The dipole polarizability of a harmonic well with a repulsive 1/r² core, in three dimensions

One particle moves in the 3D continuum with H = −½∇² + V and V = 6/r² + r²/2. The positive function ψ = r³ exp(−r²/2) solves Hψ = Eψ with E = 9/2, and so is the ground state. For W = r cos θ, bound α = 2⟨Wψ|(H − E)⁻¹|Wψ⟩/⟨ψ|ψ⟩ from both sides, using only averages in ψ. Bounds are rounded outwards. Widths are taken from the printed bounds; other table entries, intermediate steps and diagnostics use unrounded values.

As an exception, percentages come from the printed numbers.

The density ψ² has ⟨r²⟩ = 9/2 and ⟨r⁴⟩ = 99/4. With u = rψ′/ψ, ⟨u²⟩ = 27/4, ⟨u²r²⟩ = 423/8 and ⟨u²r⁴⟩ = 7425/16, and by parts ⟨2urᵏ⟩ = −(k + 3)⟨rᵏ⟩. The angular factor Y = cos θ has mean square 1/3, and −r²∇²Y = 2Y.

For a trial response Fψ, the energy above E is ½⟨|∇F|²⟩, so Hylleraas's principle reads α ≥ ⟨4FW − |∇F|²⟩. With F = f(r)Y this is (1/3)⟨4fr − f′² − 2f²/r²⟩. The best multiple of r gives Kirkwood's α ≥ (1/3)×9²/3 = 9. Adding r³ gives the matrix [3, 45/2; 45/2, 1089/4] and source v = (9, 99/2), so f = 99r/23 − 4r³/23 and α ≥ (1/3)×(693/23) = 231/23 ≈ 10.043.

From above, take any flow J that carries the induced charge, −∇·(ψ²J) = 2ψ²W. Then ⟨4FW − |∇F|²⟩ = ⟨|J|² − |J − ∇F|²⟩, so α ≤ ⟨|J|²⟩ (Thomson's principle), with no need for a gap. For J = aY r̂ + br∇Y, any a(r) fixes 2b = 2r² + ra′ + (2 + 2u)a, and α ≤ (1/3)⟨a² + 2b²⟩. A purely angular flow gives α ≤ (2/3)⟨r⁴⟩ = 33/2 = 16.5. For a = c, the bound is (1/6)[99 − 2×27c + Bc²], with B = 4×(27/4) − 6 = 21. At c = 9/7 it is α ≤ 75/7 ≈ 10.72. Two terms have B = [21, 243/2; 243/2, 3663/4] and the source 3v, so a = 495/331 − 12r²/331 and α ≤ 3531/331 ≈ 10.668.

With n terms on each side (powers 1, 3, 5, 7, … in f, and one lower in a):
n | ms | α ≥ | α ≤ | width/α
1 | 0.5 | 9.0 | 10.8 | 17%
2 | 1 | 10.04 | 10.67 | 5.9%
3 | 3 | 10.37 | 10.66 | 2.7%
4 | 7 | 10.50 | 10.65 | 1.4%
6 | 15 | 10.597 | 10.647 | 0.47%
8 | 27 | 10.623 | 10.646 | 0.22%
12 | 79 | 10.6385 | 10.6446 | 0.057%

Before rounding, the width is exactly ⟨|J − ∇F|²⟩. The flow accounts for 8.8% of it at n = 1 and 4.5% at n = 2. Kirkwood's value, 9, is 15% too low. Read backwards with the last row, Unsöld's α ≤ 2⟨W²⟩/Δ limits the gap Δ from E to this channel's spectrum to at most 0.2820.